He⁺ in a spherical cavity with a screening cloud: hypervirial bounds

In atomic units, H = −½∇² − 2/r + 6 − 32r² acts in the 3D continuum region r < 0.25, with ψ = 0 at r = 0.25. The terms after the first two are the potential of a uniform cloud of charge −1 that fills the ball. Use moments of the density to locate E, the lowest level with ℓ = 0, and its force on the wall at r = R = 0.25, meaning −∂E/∂R at fixed potential. Levels are counted within that sector.

Bounds, including intermediate ones, are rounded outwards (lower ones down, upper ones up), and the e at which the search starts is rounded down. Gaps come from the printed numbers.

With r = 0.25x and e = 0.125E, u = r × (radial function) obeys −u″ + Qu = eu, where Q = −1/x + 3/4 − (1/4)x². Let ∫u² dx = 1 and w = u′(1)². For g(0) = 0, the commutator with g∂ + ∂g gives ⟨Dg⟩ = g(1)w, where Dg = ½g‴ + 2(e − Q)g′ − Q′g. So
  g = x: w = 2e + ⟨1/x⟩ − 3/2 + ⟨x²⟩
  g = x²: w = 4e⟨x⟩ + 3 − 3⟨x⟩ + (3/2)⟨x³⟩
  g = x³: w = 6e⟨x²⟩ + 3 + 5⟨x⟩ − (9/2)⟨x²⟩ + 2⟨x⁴⟩
  g = x⁴: w = 8e⟨x³⟩ + 12⟨x⟩ + 7⟨x²⟩ − 6⟨x³⟩ + (5/2)⟨x⁵⟩
  g = x⁵: w = 10e⟨x⁴⟩ + 30⟨x²⟩ + 9⟨x³⟩ − (15/2)⟨x⁴⟩ + 3⟨x⁶⟩
  g = x⁶: w = 12e⟨x⁵⟩ + 60⟨x³⟩ + 11⟨x⁴⟩ − 9⟨x⁵⟩ + (7/2)⟨x⁷⟩
  g = x⁷: w = 14e⟨x⁶⟩ + 105⟨x⁴⟩ + 13⟨x⁵⟩ − (21/2)⟨x⁶⟩ + 4⟨x⁸⟩
If Dg > 0 inside and g(1) ≤ 0, the two sides have opposite signs, so no level has that e. Dg is linear in e, so checking two energies excludes all between. The windows below are placed knowing the levels, from local-energy bounds.

The terms 6 − 32r² are at least 4. Removing the wall at r = 0.25 lowers every level, to the Coulomb level n = 1, so E ≥ −2²/(2·1²) + 4 = 2.000. The search therefore starts at e = 0.

g = x − 3x² + 2x³ has g(1) = 0 and
  x·Dg = e(2x − 12x² + 12x³) + 1 − (9/2)x + 19x² − 8x³ − (9/2)x⁴ + 4x⁵.
At e = 0 that is 1 − (9/2)x + 19x² − 8x³ − (9/2)x⁴ + 4x⁵, whose coefficients of x^j(1 − x)^(5 − j) are 1, 1/2, 11, 32, 47/2, 7.
At e = 4 that is 1 + (7/2)x − 29x² + 40x³ − (9/2)x⁴ + 4x⁵, which stays above 0.22 on 0 < x < 1, coming closest near x = 0.43.
This excludes 0 ≤ e ≤ 4.

g = x − 5x² + 6x³ − 2x⁴ has g(1) = 0 and
  x·Dg = e(2x − 20x² + 36x³ − 16x⁴) + 1 + (3/2)x + 21x² − 40x³ + (9/2)x⁴ + 12x⁵ − 5x⁶.
At e = 4 that is 1 + (19/2)x − 59x² + 104x³ − (119/2)x⁴ + 12x⁵ − 5x⁶, which stays above 0.54 on 0 < x < 1, coming closest near x = 0.46.
At e = 5 that is 1 + (23/2)x − 79x² + 140x³ − (151/2)x⁴ + 12x⁵ − 5x⁶, which stays above 0.018 on 0 < x < 1, coming closest near x = 0.45.
This excludes 4 ≤ e ≤ 5.

g = 14x − 30x² − 126x³ + 336x⁴ − 261x⁵ + 67x⁶ has g(1) = 0 and
  x·Dg = e(28x − 120x² − 756x³ + 2688x⁴ − 2610x⁵ + 804x⁶) + 14 − 489x + 3492x² − 4897x³ − 390x⁴ + (4885/2)x⁵ + 237x⁶ − 783x⁷ + (469/2)x⁸.
At e = 5 that is 14 − 349x + 2892x² − 8677x³ + 13050x⁴ − (21215/2)x⁵ + 4257x⁶ − 783x⁷ + (469/2)x⁸, which stays above 0.48 on 0 < x < 1, coming closest near x = 0.09.
At e = 7 that is 14 − 293x + 2652x² − 10189x³ + 18426x⁴ − (31655/2)x⁵ + 5865x⁶ − 783x⁷ + (469/2)x⁸, which stays above 0.19 on 0 < x < 1, coming closest near x = 0.48.
This excludes 5 ≤ e ≤ 7.

g = x − 16x² + 43x³ − 106x⁵ + 114x⁶ − 36x⁷ has g(1) = 0 and
  x·Dg = e(2x − 64x² + 258x³ − 1060x⁵ + 1368x⁶ − 504x⁷) + 1 + (159/2)x + 263x² − (6745/2)x³ + 5862x⁴ − 1645x⁵ − 1494x⁶ + 60x⁷ + 399x⁸ − 144x⁹.
At e = 15 that is 1 + (219/2)x − 697x² + (995/2)x³ + 5862x⁴ − 17545x⁵ + 19026x⁶ − 7500x⁷ + 399x⁸ − 144x⁹, which stays above 0.9 on 0 < x < 1, coming closest near x = 0.
At e = 21 that is 1 + (243/2)x − 1081x² + (4091/2)x³ + 5862x⁴ − 23905x⁵ + 27234x⁶ − 10524x⁷ + 399x⁸ − 144x⁹, which stays above 0.35 on 0 < x < 1, coming closest near x = 0.76.
This excludes 15 ≤ e ≤ 21.

Local-energy bounds show that the lowest level is the only one between e = 7 and 15, with the next Δ ≈ 28.9 higher. For each degree of g, linear programs extend chains of excluded windows inwards from those two values until the steps become small, each aimed part of the way to the known level and checked exactly. On what is left, any g with g(1) = 1 puts w between the extremes of Dg.
degree | new windows | e ≥ | e ≤ | gap/Δ | w ≥ | w ≤ | seconds
4 | 0 | 7.0 | 15.0 | 0.28 | 15 | 36 | 0.06
6 | 11 | 7.6 | 10.4 | 0.097 | 16.6 | 23.3 | 0.2
8 | 16 | 7.96 | 8.97 | 0.035 | 17.2 | 19.9 | 0.4
10 | 22 | 8.02 | 8.33 | 0.011 | 17.34 | 18.16 | 0.6
12 | 4 | 8.03 | 8.32 | 0.010 | 17.38 | 18.12 | 0.3
14 | 3 | 8.04 | 8.31 | 0.0093 | 17.40 | 18.09 | 0.4
16 | 4 | 8.04 | 8.30 | 0.0090 | 17.41 | 18.07 | 0.4
The best of these give 64.3 ≤ E ≤ 66.4, and the force w/(2R³) = w/0.03125 lies between 557 and 579.

The eigenfunction has e ≈ 8.06, ⟨1/x⟩ ≈ 2.553, ⟨x⟩ ≈ 0.4855 and ⟨x²⟩ ≈ 0.2691 (uncertified), so the first relation reads w ≈ 16.12 + 2.55 − 1.50 + 0.27 ≈ 17.4.